From density inequalities to an energy bound: Hf⁵⁸⁺

Hf⁵⁸⁺ (silicon-like hafnium) has 14 electrons and a fixed nucleus, with H = Σᵢ(−½∇ᵢ² − 72/rᵢ) + W (continuum, nonrelativistic, atomic units), where W sums 1/rᵢⱼ over 91 pairs. A state with density ρ has kinetic energy T ≥ K∫ρ^(5/3) with K = 2.235 (Lieb–Thirring, with Frank, Hundertmark, Jex and Nam's constant), and ⟨W⟩ ≥ D(ρ) − C∫ρ^(4/3) with C = 1.68 (Lieb–Oxford), where D is the Hartree energy. Use them to bound Hf⁵⁸⁺'s lowest energy E.

Bounds are rounded outwards (lower ones down, upper ones up). Gaps and percentages come from the printed numbers.

The Hartree–Fock determinant [Ne] 3s² 3p² ³P gives E ≤ −10631. It has T = 10632 against K∫ρ^(5/3) = 7704, and a repulsion 137 below its Hartree energy against the allowance C∫ρ^(4/3) = 289 (ρ spherically averaged). So Lieb–Thirring gives away 2928, or 28% of T, and Lieb–Oxford 152.

Without W, Lieb–Thirring gives E ≥ −1.471 × 72² × 14^(1/3) ≥ −18379, where the exact shells give −72²(2/2 + 8/8 + 4/18) ≥ −11520. To keep W, use D(ρ) ≥ ∫Vρ − D(σ), which drops D(ρ − σ) ≥ 0. Here σ is a sum of Gaussians of charges q and radii a, with the potential V = Σq erf(r/a)/r. Then E ≥ 14μ − D(σ) + ∫min[Kρ^(5/3) − Cρ^(4/3) − (72/r − V + μ)ρ], minimized over ρ at each point. With (q, a) = (0.13, 0.0019), (0.82, 0.0091), (3.1, 0.028), (9.9, 0.074) and μ = −320, E ≥ −17331. That is still 5811 below the bare shells.

Instead, apply Lieb–Thirring only to a share ε of T, just to tame the concave term, and keep the rest exact. As f(ρ) = εKρ^(5/3) − Cρ^(4/3) ≥ −C²ρ/(4εK), that costs about εT + 14C²/(4εK) = 10632ε + 4.42/ε, which suggests ε ≈ 0.020. The full bound is best at ε = 0.02, which leaves 14 electrons in h = −0.49∇² − 72/r + V − C²/(0.08K), a shift of about 15.8. Then (q, a) = (1.4, 0.013), (7, 0.055), (5.7, 0.16) gives D(σ) ≤ 1014.5 (the unrounded sum of self-energies near 60.1, 355, 81.0 and cross terms near 196, 56.1, 266) and, per electron, the lower bounds 1s² −2411.8, 2s² −534.2, 2p⁶ −519.6, 3s² −229.4, 3p² −224.2, so E ≥ −9916.8 − 1014.5 ≥ −10932.

A better line under f is a tangent to its convex envelope g, taken at the local value of σ: f(ρ) ≥ g(σ) + g′(σ)(ρ − σ). For ε = 0.026, g = f above ρ = (C/(2εK))³ = 3021, where the determinant has about 4.2 electrons. Now h = −0.487∇² − 72/r + V + g′(σ), with (q, a) = (0.19, 0.0065), (1.3, 0.015), (7, 0.056), (5.6, 0.16). The tables give its terms at a few radii (adding V's parts as rounded), and then its filled levels beside the unscreened ones.

r | σ | V | g′(σ)
0.01 | 63200 | 18 + 85 + 140 + 39 = 282 | 64.4
0.02 | 18200 | 9 + 61 + 135 + 39 = 244 | 8.09
0.05 | 3450 | 4 + 26 + 111 + 38 = 179 | −11.7
0.1 | 461 | 2 + 13 + 69 + 35 = 119 | −12.1
0.2 | 51.5 | 0.9 + 6.5 + 35.0 + 25.8 = 68.2 | −12.1
0.5 | 0.0141 | 0.4 + 2.6 + 14.0 + 11.2 = 28.2 | −12.1

subshell | electrons | −72²/(1.948n²) | determinant's orbital energy | level ≥
1s | 2 | −2661 | −2398 | −2382.9
2s | 2 | −665 | −526 | −530.4
2p | 6 | −665 | −512 | −518.1
3s | 2 | −296 | −216 | −226.2
3p | 2 | −296 | −212 | −221.5

With D(σ) ≤ 1014.8 (the unrounded sum of self-energies near 2.22, 44.9, 349, 78.2 and cross terms near 17.0, 26.6, 7.50, 177, 51.1, 261) and ∫[σg′(σ) − g(σ)] ≤ 53.7, E ≥ −9830.6 − 1014.8 − 53.7 ≥ −10900. Other shares, with σ refitted, give:

ε | constant shift: E ≥ | tangent: E ≥ | gain
0.006 | −11296 | −11296 | none
0.01 | −11044 | −11043 | 1
0.05 | −11137 | −10944 | 193
0.1 | −11706 | −11095 | 611

Evaluating each step in the determinant splits the gap (uncertified):

step | constant, ε = 0.02 | tangent, ε = 0.026
Lieb–Oxford | 152.0 | 152.0
Lieb–Thirring on εT | 58.6 | 76.1
replacing f by a line | 86.2 | 36.8
D(ρ − σ) | 0.3 | 0.2
the rest (orbital relaxation, mesh and rounding) | 3.9 | 3.9

The pointwise, constant and tangent bounds miss the determinant by 63%, 2.8% and 2.5% of its energy. In the last, Lieb–Oxford causes 57% of the gap. The bound −10900 closes 70% of the bare shells' gap. Onsager's smearing, which needs no share of T, gives the best bound, E ≥ −10753. The pointwise, constant and tangent bounds took 0.4, 0.5 and 3 seconds, but the constant one started from the σ of Onsager's bound, which took 1.